A donor in a parabolic dot and a magnetic field

The confinement has ω_x = 2, ω_y = 2 and ω_z = 2, and B = 1 lies along z. In effective atomic units and without spin, H = ½(p + A)² + 2x² + 2y² + 2z² − 1/r, with A = (−½y, ½x, 0). Enclose E, the lowest level with L_z = m = −3 and odd parity under z → −z, in the 3D continuum.

Bounds, including intermediate ones, are rounded outwards (lower ones down, upper ones up), and each ε up to which W ≥ 0 is proved is rounded down. Gaps and percentages come from the printed numbers.

In this sector H = H₀ − 1/r with H₀ = ½p² + 2.125ρ² + 2z² − 1.5, where ρ² = x² + y². Its transverse frequency is 2.0616. Its spectrum in the sector starts at E₀ = 4·2.0616 + 1.5·2 − 1.5 ≈ 9.746.

Dropping the harmonic terms leaves the Coulomb level n = 5, so E ≥ −1/50 − 1.5. By the diamagnetic inequality in the half-space z > 0, 0.08(p + A)² − 1/r ≥ −0.125/0.16. The rest of H is at least 9.0116, so E ≥ 8.2303. The tangent 2.125ρ² ≥ 6.1769 − 4.48875/ρ² turns |m| = 3 into 0.15 and n into 2.15, so dropping the well in z, E ≥ 4.5687. Giving 0.029p² to the attraction puts its level n = 5 at −0.02/0.058. Then H₀ − 0.029p² starts at 11.2462·√0.942 − 1.5 ≥ 9.4151. Together, E ≥ 9.0702. From above, the trial function r⁴ e^(−λr) with nℓ = 5g has ⟨H⟩ = 0.5λ² − 0.2λ − 1.5 + 69/λ², and λ = 3.5 gives E ≤ 9.5577.

To prove E ≥ ε, show that H − ε has no negative eigenvalue. For a share t of the kinetic energy, write H − ε = [t(p² + λ²)/2 − 1/r] + W. The bracket is diagonal in the Sturmians, which are Coulomb functions with the common exponent λ and ⟨1/r⟩ = 1. Its entries are tλn − 1, with n = radial nodes + ℓ + 1, so only the first few are negative. If W ≥ 0, then W ≥ WP(PWP)⁻¹PW for any projector P (Aronszajn), and with P on a few Sturmians that leaves a finite matrix. For one function φ, with w = ⟨s, Wφ⟩ on each Sturmian s, the determinant changes sign, so that one negative eigenvalue is lifted, if ⟨φ, Wφ⟩ + Σw²/(tλn − 1) < 0. Sturmians left out of a table have w = 0.

Take t = 0.04844, λ = 4 and ε = 9.0829. Then H₀ − 0.02422p² starts at 11.24621·√0.95156 − 1.5 ≥ 9.47044. That is at least ε + tλ²/2 = 9.47042, so W ≥ 0. For the single Sturmian φ with nℓ = 5g,
  Wφ = [19.0312/r − 18.5829 + 2.125ρ² + 2z²]φ.
The table has each operator's element between s and φ at λ = 1. By scaling, w is their sum with the weights −18.5829/4 ≈ −4.64573, 2.125/4³ ≈ 0.0332031 and 2/4³ = 0.03125, plus 19.0312 for s = φ.
s (nℓ) | overlap | ρ² | z² | w | tλn − 1 | w²/(tλn − 1)
5g | 5 | 120 | 45 | 1.1932 | −0.0312 | −45.632
6g | −√10/2 | −36√10 | −27√10/2 | 2.2316 | 0.16256 | 30.635
7g | 0 | 72√55/11 | 27√55/11 | 2.1806 | 0.35632 | 13.345
7i | 0 | −42√110/11 | 42√110/11 | −0.078213 | 0.35632 | 0.017168
8g | 0 | −12√55/11 | −9√55/22 | −0.36344 | 0.55008 | 0.24013
8i | 0 | 6√385/11 | −6√385/11 | 0.020903 | 0.55008 | 7.94e-4
The last column and ⟨φ, Wφ⟩ = 1.1932 add up to −0.20 < 0. That lifts the bracket's only negative entry, so E ≥ 9.0829.

Now P takes all Sturmians with n ≤ N. The upper bound is Rayleigh–Ritz's in the same shells, with its own λ, and both are checked in interval arithmetic.
N | functions | λ | t | lower | upper | gap/binding | seconds, given λ
5 | 1 | 4 | 0.0485 | 9.082 | 9.56 | 0.72 | 0.01
6 | 2 | 5 | 0.03646 | 9.083 | 9.22 | 0.21 | 0.01
7 | 4 | 5.5 | 0.03186 | 9.0837 | 9.147 | 0.096 | 0.01
9 | 9 | 4 | 0.04828 | 9.08512 | 9.0909 | 0.0087 | 0.02
11 | 16 | 5 | 0.03637 | 9.085179 | 9.08572 | 8.2e-4 | 0.02
14 | 30 | 5 | 0.03637 | 9.085179 | 9.0852272 | 7.3e-5 | 0.02
18 | 56 | 6 | 0.0279 | 9.0852211 | 9.08522219 | 1.6e-6 | 0.02
24 | 110 | 8 | 0.017 | 9.08522216506 | 9.08522216526 | 3.0e-10 | 0.02
With E₀ ≈ 9.746211251235, the binding energy obeys 0.66098908597 ≤ E₀ − E ≤ 0.66098908618, and relative gaps use its lower end. The earlier lower bounds fall short of the best upper one by 1600% (free atom), 129% (diamagnetic inequality), 683% (tangent), 2.3% (shared kinetic energy) and 0.35% (one-function projection). For a host like GaAs (mass 0.067, permittivity 12.5) the energy unit is 11.7 meV, so this level lies about 7.73 meV below E₀ at 6.75 T.

Keeping only the lowest angular momenta, at N = 14 and the same λ, with t searched afresh:
max ℓ | its weight in ψ at N = 24 (uncertified) | lower | upper
4 | 0.99977 | 9.085179 | 9.08616
6 | 2.2e-4 | 9.085179 | 9.0852274
8 | 3.3e-8 | 9.085179 | 9.0852272
10 | 4.0e-12 | 9.085179 | 9.0852272

At N = 14 and λ = 5, a small t leaves more Sturmians with tλn < 1, and a large t makes W ≥ 0 fail sooner:
t | 1/(tλ) | W ≥ 0 is proved up to ε = | lower
0.004 | 50.0 | 9.6736 | none found
0.009 | 22.2 | 9.5829 | none found
0.02 | 10.0 | 9.3831 | 9.0842
0.03637 | 5.50 | 9.085179 | 9.085179
0.072 | 2.78 | 8.4337 | 8.433

The best Ritz function's moments (uncertified), with the first trial's in brackets, are ⟨1/r⟩ ≈ 0.666 (0.700), ⟨ρ²⟩ ≈ 1.88 (1.96) and ⟨z²⟩ ≈ 0.727 (0.735).

Other levels, bounded the same way:
sector | level | lower | upper | level − E ≥ | ≤
m = 0, even in z | 1 | 1.26931 | 1.26933 | −7.81592 | −7.81589
m = 0, odd in z | 1 | 3.95348 | 3.95349 | −5.13175 | −5.13173
m = −1, even in z | 1 | 3.50851 | 3.50855 | −5.57672 | −5.57667

The sector's lowest level of H + gρ² is concave in g, and its slope is the mean ⟨ρ²⟩. So the chords between lower bounds at ±g and E ≤ 9.08522216526 enclose that mean.
g | lower at g | lower at −g | mean ≥ | ≤
0.6 | 10.14733556209 | 7.86345123936 | 1.77 | 2.04
0.06 | 9.19752559513 | 8.97136130580 | 1.871 | 1.898
0.006 | 9.09652152077 | 9.07390723880 | 1.8832 | 1.8859
The magnetic moment is −dE/dB = 1.5 − 0.25⟨ρ²⟩, so it lies between 1.02852 and 1.02920.